The fourth gap of the optical superlattice −cos 4x + 0.6 cos 6x + 2 cos 8x

An atom on the infinite line has H = −d²/dx² + V with V = −cos 4x + 0.6 cos 6x + 2 cos 8x, of period π, in recoil units. Bound the gap between bands 4 and 5.

Bounds are rounded outwards (lower ones down, upper ones up). Percentages, and bounds on the gap for this V, come from the printed numbers.

V is even, so by Floquet theory gap n lies between the levels aₙ and bₙ that grow out of cos nx and sin nx. Here they are a₄ and b₄, of period π. Subdividing the period proves V ≥ v = −2.44, against −3.6 from the amplitudes alone.

a₄ is the third level among 1, cos 2x, cos 4x, …, where
V × 1 = −cos 4x + 0.6 cos 6x + 2 cos 8x
V cos 2x = −0.5 cos 2x + 0.3 cos 4x + 0.5 cos 6x + 0.3 cos 8x + cos 10x
V cos 4x = −0.5 + 0.3 cos 2x + cos 4x − 0.5 cos 8x + 0.3 cos 10x + cos 12x
Twice the mean of f(H − E)g, for f and g up to cos 4x, is the matrix

  [−2E, 0, −1]
  [0, 3.5 − E, 0.3]
  [−1, 0.3, 17 − E]

At E = 17.036 its pivots in Gaussian elimination (exact in sign) are −34.1, −13.5 and −1.45×10⁻⁶. As three are negative, min–max gives a₄ < 17.036. On the omitted waves H − E ≥ q² + v − E, where q ≥ 6 is the wave number. So the Schur complement is at least the matrix minus Σ uuᵀ/(q² + v − E), with u each wave's column of couplings. For the lower bound take E = 17.019:

omitted | u | denominator
cos 6x | (0.6, 0.5, 0) | 36 − 2.44 − 17.019 = 16.541
cos 8x | (2, 0.3, −0.5) | 64 − 2.44 − 17.019 = 44.541
cos 10x | (0, 1, 0.3) | 100 − 2.44 − 17.019 = 80.541
cos 12x | (0, 0, 1) | 144 − 2.44 − 17.019 = 124.541

The entries that change are
(1, 1): −34.038 − 0.36/16.541 − 4/44.541 ≈ −34.14957
(1, 2): 0 − 0.3/16.541 − 0.6/44.541 ≈ −0.03161
(1, 3): −1 + 1/44.541 ≈ −0.97755
(2, 2): −13.519 − 0.25/16.541 − 0.09/44.541 − 1/80.541 ≈ −13.54855
(2, 3): 0.3 + 0.15/44.541 − 0.3/80.541 ≈ 0.29964
(3, 3): −0.019 − 0.25/44.541 − 0.09/80.541 − 1/124.541 ≈ −0.03376

The pivots become −34.1, −13.5 and 0.000890. As only two are negative, a₄ ≥ 17.019.

b₄ is the second level among sin 2x, sin 4x, sin 6x, …, where
V sin 2x = 0.5 sin 2x − 0.3 sin 4x − 1.5 sin 6x + 0.3 sin 8x + sin 10x
V sin 4x = −0.3 sin 2x − sin 4x − 0.5 sin 8x + 0.3 sin 10x + sin 12x
V sin 6x = −1.5 sin 2x − 0.5 sin 10x + 0.3 sin 12x + sin 14x
Up to sin 6x the matrix is

  [4.5 − E, −0.3, −1.5]
  [−0.3, 15 − E, 0]
  [−1.5, 0, 36 − E]

At E = 15.009 its pivots are −10.5, −0.000436 and 25.4. As two are negative, b₄ < 15.009. For the lower bound take E = 14.994:

omitted | u | denominator
sin 8x | (0.3, −0.5, 0) | 64 − 2.44 − 14.994 = 46.566
sin 10x | (1, 0.3, −0.5) | 100 − 2.44 − 14.994 = 82.566
sin 12x | (0, 1, 0.3) | 144 − 2.44 − 14.994 = 126.566
sin 14x | (0, 0, 1) | 196 − 2.44 − 14.994 = 178.566

The entries that change are
(1, 1): −10.494 − 0.09/46.566 − 1/82.566 ≈ −10.5080443
(1, 2): −0.3 + 0.15/46.566 − 0.3/82.566 ≈ −0.3004122
(1, 3): −1.5 + 0.5/82.566 ≈ −1.4939442
(2, 2): 0.006 − 0.25/46.566 − 0.09/82.566 − 1/126.566 ≈ −0.0083598
(2, 3): 0 + 0.15/82.566 − 0.3/126.566 ≈ −0.0005536
(3, 3): 21.006 − 0.25/82.566 − 0.09/126.566 − 1/178.566 ≈ 20.9966609

The pivots become −10.5, 0.000229 and 13.4. As only one is negative, b₄ ≥ 14.994.

So 2.01 ≤ a₄ − b₄ ≤ 2.042. With other numbers of waves in each sector:

waves | b₄ | a₄ | uncertainty/gap | time
3 | [14.994, 15.009] | [17.019, 17.036] | 1.6% | 3 ms
4 | [14.9945, 15.0033] | [17.019, 17.036] | 1.3% | 3 ms
5 | [14.9945, 15.0024] | [17.0203, 17.0296] | 0.85% | 7 ms
6 | [14.9946746, 14.9946757] | [17.0203, 17.0283] | 0.39% | 2 ms
7 | [14.99467463, 14.99467562] | [17.0205227, 17.0205241] | 0.00012% | 3 ms

The gap therefore lies in [2.02584708, 2.02584947].

Perturbatively, a₄ − b₄ is about twice the amplitude for scattering from wave number −4 to 4. Keeping only forward steps:
−4 → 0 → 4: (−0.5)×(−0.5)/16 ≈ 0.0156
−4 → 4: 1
Twice their sum is about 2.03, which is 1.00 times the true value.

Changing one amplitude:

amplitude of cos 8x | a₄ − b₄
−2 | [−1.97, −1.96]
0 | [0.0308, 0.0309]
1 | [1.02, 1.03]
2 | [2.02, 2.03]
4 | [4.02, 4.03]
6 | [6.01, 6.02]

The change of sign proves that gap 4 closes for some amplitude between −2 and 0.